Bounds on the charge gap of p-xylylene in the Pariser–Parr–Pople model

The molecule is C₈H₈, with the SMILES C=C1C=CC(=C)C=C1. Its eight carbons, numbered in that order, have one π orbital each, and the eight bonds are 1–2–3–4–5–6, 7–8, 2–8 and 5–7. The Hamiltonian is H = −t Σ hᵢⱼ + U Σ nᵢ↑nᵢ↓ + Σ Vᵢⱼ(nᵢ − 1)(nⱼ − 1), where hᵢⱼ = Σσ (c†ᵢσ cⱼσ + h.c.) hops along a bond. Here t = 2.4 eV and U = 8 eV. The geometry is idealized as flat, with bonds of 1.4 Å, regular rings and radial bonds from the rings. The last sum has each pair of atoms once. At r Å apart, Vᵢⱼ is the screened form U/(2√(1 + 0.6117r²)) rounded to 0.01 eV, which at the shortest distances gives 2.70 eV at 1.40 Å, 1.87 eV at 2.42 Å and 1.66 eV at 2.80 Å.

E(N) is the lowest energy of this finite lattice model with N π electrons and any spin. We bound Δ = E(9) + E(7) − 2E(8), the model's ionization energy less its electron affinity.

Bounds are rounded outwards (lower ones down, upper ones up). Differences and percentages come from the printed numbers.

The Hückel levels are ±5.208, ±3.555, ±2.400 and ±0.747 eV, so eight free electrons close a shell below a gap of 1.494 eV. Atom by atom, the frontier orbitals are (0.58, 0.18, −0.26, −0.26, 0.18, 0.58, −0.26, −0.26) at −0.747 eV and (0.58, −0.18, −0.26, 0.26, 0.18, −0.58, 0.26, −0.26) at 0.747 eV. The interaction alone is least for occupations such as 11111110, 11111111 and 21111111, with 7, 8 and 9 electrons. The graph is bipartite, so particle–hole symmetry gives E(9) = E(7) + 8 eV.

energy | N = 7 | N = 8 | N = 9 | second difference
free electrons | −23.073 | −23.820 | −23.073 | 1.494
least interaction energy | 0 | 0 | 8 | 8
best determinant found (upper bounds) | −15.420 | −13.624 | −7.420 | 4.408
Lanczos vector (upper bounds) | −16.753 | −15.068 | −8.753 | 4.630

The Lanczos vectors have spins 1/2, 0 and 1/2. To prove Δ > 0, lower bounds on E(7) and E(9) must add up to more than 2×(−15.068) = −30.136 eV. For each N we minimize ⟨H⟩ over moments for which ⟨A†B⟩ is a positive semidefinite matrix and ⟨A†(Σnᵢ − N)⟩ = 0, averaging over the four permutations of the atoms that preserve H, and verify the dual solution in interval arithmetic. For N = 7 and 9 every multiplet has a member with total Sᶻ = ½, so that is fixed too. Rung 0 draws A and B from 1, cᵢσ, nᵢ, nᵢ↑nᵢ↓, cᵢ↑cᵢ↓ and the spins Sᵢ, and each later rung adds a family, all together with adjoints, spin-rotated images and i ↔ j.

rung | added | most moments | seconds | E(7) ≥ | E(8) ≥ | E(9) ≥ | Δ ≥ | Δ ≤
0 | – | 137 | 0.3 | −23.466 | −23.820 | −15.466 | −8.796 | 22.134
1 | nᵢ↓cᵢ↑ on the 8 atoms | 193 | 0.4 | −18.582 | −16.782 | −10.582 | 0.972 | 8.058
2 | c†c and cc on all 28 pairs (the D, Q and G conditions) | 1001 | 17 | −17.063 | −15.400 | −9.063 | 4.010 | 5.294
3 | Sᶻᵢcⱼ↑ + S⁻ᵢcⱼ↓ on the 8 bonds | 1115 | 20 | −17.031 | −15.320 | −9.031 | 4.074 | 5.134
4 | nᵢcⱼ↑ on the 8 bonds | 1320 | 21 | −17.010 | −15.293 | −9.010 | 4.116 | 5.080
5 | c†ⱼ↓cᵢ↑cᵢ↓ on the 8 bonds | 1596 | 20 | −16.964 | −15.254 | −8.964 | 4.208 | 5.002
6 | Sᶻᵢcₖ↑ + S⁻ᵢcₖ↓ on the 10 pairs i, k two bonds apart | 2053 | 36 | −16.923 | −15.202 | −8.923 | 4.290 | 4.898

Rung 1 is the first to prove Δ > 0. By the last, eight electrons are favoured over both 7 and 9 for every chemical potential between −15.068 + 16.923 = 1.855 and −8.923 + 15.068 = 6.145 eV. From rung 2 on, the interaction provably widens the free gap of 1.494 eV. The last brackets on the three energies are 0.170, 0.134 and 0.170 eV wide, which makes that on Δ 0.608 eV wide, or 13% of the trial states' |Δ|.

Rung 6 gives these bounds when it is told less about the sector.

rung 6 with | E(7) ≥ | E(8) ≥ | E(9) ≥ | Δ ≥ | Δ ≤
no condition on Sᶻ | −16.999 | −15.202 | −8.999 | 4.138 | 4.898
only ⟨Σnᵢ⟩ = N | −17.000 | −15.202 | −9.000 | 4.136 | 4.898

These are some of the last rung's uncertified moments, with the symmetry-averaged trial states' in brackets.

moment | N = 7 | N = 8 | N = 9
⟨n₁⟩ | 0.784 (0.779) | 1.000 (1.000) | 1.216 (1.221)
⟨n₂⟩ | 0.903 (0.906) | 1.000 (1.000) | 1.097 (1.094)
⟨n₃⟩ | 0.907 (0.908) | 1.000 (1.000) | 1.093 (1.092)
Σ⟨nᵢ↑nᵢ↓⟩ | 0.875 (0.929) | 1.189 (1.220) | 1.875 (1.929)

For the plain Hubbard model on the same graph, in units of t, rung 6 gives:

model | E(7) | E(8) | E(9) | Δ ≥ | trial Δ | Δ ≤
Hubbard, U = 1t | [−8.257, −8.250] | [−8.114, −8.106] | [−7.257, −7.250] | 0.698 | 0.712 | 0.728
Hubbard, U = 2t | [−7.185, −7.151] | [−6.666, −6.631] | [−5.185, −5.151] | 0.892 | 0.960 | 1.030
Hubbard, U = 4t | [−5.772, −5.629] | [−4.655, −4.560] | [−1.772, −1.629] | 1.576 | 1.862 | 2.052